Temple and Schur bounds for Cu₃Mn₂ as a strip of 3 edge-sharing triangles

Sites 1, 5 are Mn²⁺ (s = 5/2); sites 2, 3, 4 are Cu²⁺ (s = 1/2). H = Σ J Sᵢ·Sⱼ over 7 bonds (model values, cm⁻¹):
J = 30 on 1–3
J = 20 on 1–2, 3–5
J = −11 on 2–3
J = 10 on 2–4, 4–5
J = −10 on 3–4
Bound E(S), the lowest energy of total spin S, and find the ground state's spin.

Bounds are rounded outwards (lower ones down, upper ones up), and the squared elements w and the terms of Schur's sum are rounded up. Errors and differences come from the printed numbers.

With S(…) summing spins, H is H₀ = 20 S₁·S₂ + 10 S₄·S₅ + 20 S(1,2,4,5)·S₃ plus V = 10 S₁·S₃ − 31 S₂·S₃ + 10 S₂·S₄ − 30 S₃·S₄. If S(1,2), S(4,5) and S(1,2,4,5) have spins a, b and c, H₀ has Kambe's levels ε = 10 a(a+1) + 5 b(b+1) − 10 c(c+1) + 10 S(S+1) − 150. Piece by piece,
  10 S₁·S₃ ≥ −10×(1/2)×(5/2 + 1) = −17.5
  −31 S₂·S₃ ≥ −31×(1/2)×(1/2) = −7.75
  10 S₂·S₄ ≥ −10×(1/2)×(1/2 + 1) = −7.5
  −30 S₃·S₄ ≥ −30×(1/2)×(1/2) = −7.5
So V ≥ −17.5 − 7.75 − 7.5 − 7.5 = −40.25.

By Weyl, a sector's nth level is at least its nth ε − 40.25; ρ is this bound for n = 2. Its first Kambe state has ⟨H⟩ = η ≥ E, where each bond of V adds J × projection factors × the dot product of the groups it joins. V's squared elements w to other states follow from 6j symbols, and only nonzero ones are listed. Temple gives E ≥ η − Σw/(ρ − η) if η < ρ. The Schur complement gives E ≥ L if L < ρ and Σ w/(ε − 40.25 − L) ≤ η − L.

S = 7/2, 8 multiplets: (a, b, c) = (2, 2, 4) at ε = −102.5, (2, 3, 4) at −72.5, (3, 2, 4) at −42.5, (2, 2, 3) at −22.5, …
  η = −102.5 + 10×(7/12)×(−5/2) − 31×(−1/12)×(−5/2) + 10×(−1/6)×(−1/6)×4 − 30×(−1/12)×(−5/2) = −9265/72, between −128.6806 and −128.6805, and ρ = −112.75.
  To (2, 3, 4) at −72.5: w = (4×10 − 3×30)²×25/10368 < 6.029
  To (3, 2, 4) at −42.5: w = (3×10 + 3×31 − 4×10)²×25/10368 < 16.62
  To (2, 2, 3) at −22.5: w = (7×10 + 31 − 30)²×1/64 < 78.77
  To (3, 3, 4) at −12.5: w = 10²×55/1296 < 4.244
  To (2, 3, 3) at 7.5: w = 30²×1/384 < 2.344
  To (3, 2, 3) at 37.5: w = (10 + 31)²×1/384 < 4.378
  Temple: E ≥ −128.6806 − 112.385/15.9305 ≥ −135.736.
  Schur: L = −130.638 works, as 6.029/17.888 + 16.62/47.888 + 78.77/67.888 + 4.244/77.888 + 2.344/97.888 + 4.378/127.888 ≤ 0.3371 + 0.3471 + 1.1603 + 0.0545 + 0.024 + 0.0343 = 1.9573 ≤ 1.9574.

S = 5/2, 8 multiplets: (a, b, c) = (2, 2, 3) at ε = −92.5, (2, 3, 3) at −62.5, (2, 2, 2) at −32.5, (3, 2, 3) at −32.5, …
  η = −92.5 + 10×(7/12)×(−2) − 31×(−1/12)×(−2) + 0 − 30×(−1/12)×(−2) = −343/3, between −114.33334 and −114.33333, and ρ = −102.75.
  To (2, 3, 3) at −62.5: w = (10 − 30)²×1/24 < 16.667
  To (2, 2, 2) at −32.5: w = (7×10 + 31 − 30)²×1/36 < 140.03
  To (3, 2, 3) at −32.5: w = (10 + 31 − 10)²×1/24 < 40.042
  To (2, 3, 2) at −2.5: w = 30²×1/144 = 6.25
  To (3, 3, 3) at −2.5: w = 10²×5/48 < 10.417
  To (3, 2, 2) at 27.5: w = (10 + 31)²×1/144 < 11.674
  Temple: E ≥ −114.33334 − 225.08/11.58333 ≥ −133.765, worse than Weyl's −132.75.
  Schur: L = −119.506 works, as 16.667/16.756 + 140.03/46.756 + 40.042/46.756 + 6.25/76.756 + 10.417/76.756 + 11.674/106.756 ≤ 0.99469 + 2.99491 + 0.85641 + 0.08143 + 0.13572 + 0.10936 = 5.17252 ≤ 5.17266.

S = 3/2, 8 multiplets: (a, b, c) = (2, 2, 2) at ε = −82.5, (2, 3, 2) at −52.5, (2, 2, 1) at −42.5, (3, 2, 2) at −22.5, …
  η = −82.5 + 10×(7/12)×(−3/2) − 31×(−1/12)×(−3/2) + 10×(−1/6)×(−1/6)×(−3) − 30×(−1/12)×(−3/2) = −2393/24, between −99.70834 and −99.70833, and ρ = −92.75.
  To (2, 3, 2) at −52.5: w = (2×10 − 3×30)²×1/144 < 34.028
  To (2, 2, 1) at −42.5: w = (7×10 + 31 − 30)²×7/192 < 183.79
  To (3, 2, 2) at −22.5: w = (3×10 + 3×31 − 2×10)²×1/144 < 73.674
  To (2, 3, 1) at −12.5: w = 30²×1/96 = 9.375
  To (3, 3, 2) at 7.5: w = 10²×1/6 < 16.667
  To (3, 2, 1) at 17.5: w = (10 + 31)²×1/96 < 17.511
  Temple: E ≥ −99.70834 − 335.045/6.95833 ≥ −147.859, worse than Weyl's −122.75.
  Schur: L = −110.405 works, as 34.028/17.655 + 183.79/27.655 + 73.674/47.655 + 9.375/57.655 + 16.667/77.655 + 17.511/87.655 ≤ 1.92739 + 6.64582 + 1.54599 + 0.16261 + 0.21463 + 0.19978 = 10.69622 ≤ 10.69666.

S = 9/2, 7 multiplets: (a, b, c) = (2, 3, 5) at ε = −82.5, (3, 2, 5) at −52.5, (3, 3, 5) at −22.5, (2, 2, 4) at −12.5, …
  η = −82.5 + 10×(7/15)×(−3) − 31×(−1/15)×(−3) + 10×(−1/6)×(1/6)×6 − 30×(1/10)×(−3) = −2861/30, between −95.36667 and −95.36666, and ρ = −92.75.
  To (3, 2, 5) at −52.5: w = 10²×25/144 < 17.362
  To (3, 3, 5) at −22.5: w = (3×10 + 3×31 + 5×10)²×1/360 < 83.137
  To (2, 2, 4) at −12.5: w = 30²×11/48 = 206.25
  To (2, 3, 4) at 17.5: w = (7×10 + 31 + 30)²×11/600 < 314.62
  To (3, 3, 4) at 77.5: w = (10 + 31)²×1/240 < 7.0042
  Temple: E ≥ −95.36667 − 628.3732/2.61666 ≥ −335.510, worse than Weyl's −122.75.
  Schur: L = −106.239 works, as 17.362/13.489 + 83.137/43.489 + 206.25/53.489 + 314.62/83.489 + 7.0042/143.489 ≤ 1.28713 + 1.91168 + 3.85594 + 3.76841 + 0.04882 = 10.87198 ≤ 10.87233.

Diagonalization certifies −129.68037 ≤ E(7/2) ≤ −129.68036. Errors from that upper end, relative to η − E ≈ −128.6805 + 129.68036 = 0.99986, with Schur and Ritz keeping the lowest Kambe states exactly:
  Weyl: ≥ −142.75 (1307%)
  Temple: ≥ −135.736 (606%)
  1 state: ≥ −130.638 (95.8%), ≤ −128.6805 (100%)
  2 states: ≥ −130.643 (96.3%), ≤ −128.802 (88%)
  3 states: ≥ −130.293 (61%), ≤ −129.033 (65%)
  5 states: ≥ −129.6845 (0.41%), ≤ −129.669 (1.1%)
  7 states: ≥ −129.68040 (<0.01%), ≤ −129.68027 (<0.01%)
Schur's bound holds at every size, but need not rise with it.
Second-order perturbation theory, −128.6805 − 6.029/30 − 16.62/60 − 78.77/80 − 4.244/90 − 2.344/110 − 4.378/140 ≈ −130.243, is too low by 56% of η − E.

For other spins Weyl gives E(1/2) ≥ −112.75 from (2, 2, 1), E(11/2) ≥ −72.75 from (3, 3, 6), E(13/2) ≥ 57.25 from (3, 3, 6). So S = 7/2 is lowest, by between −119.506 + 129.68036 = 10.17436 and −114.33333 + 129.68037 = 15.34704 cm⁻¹.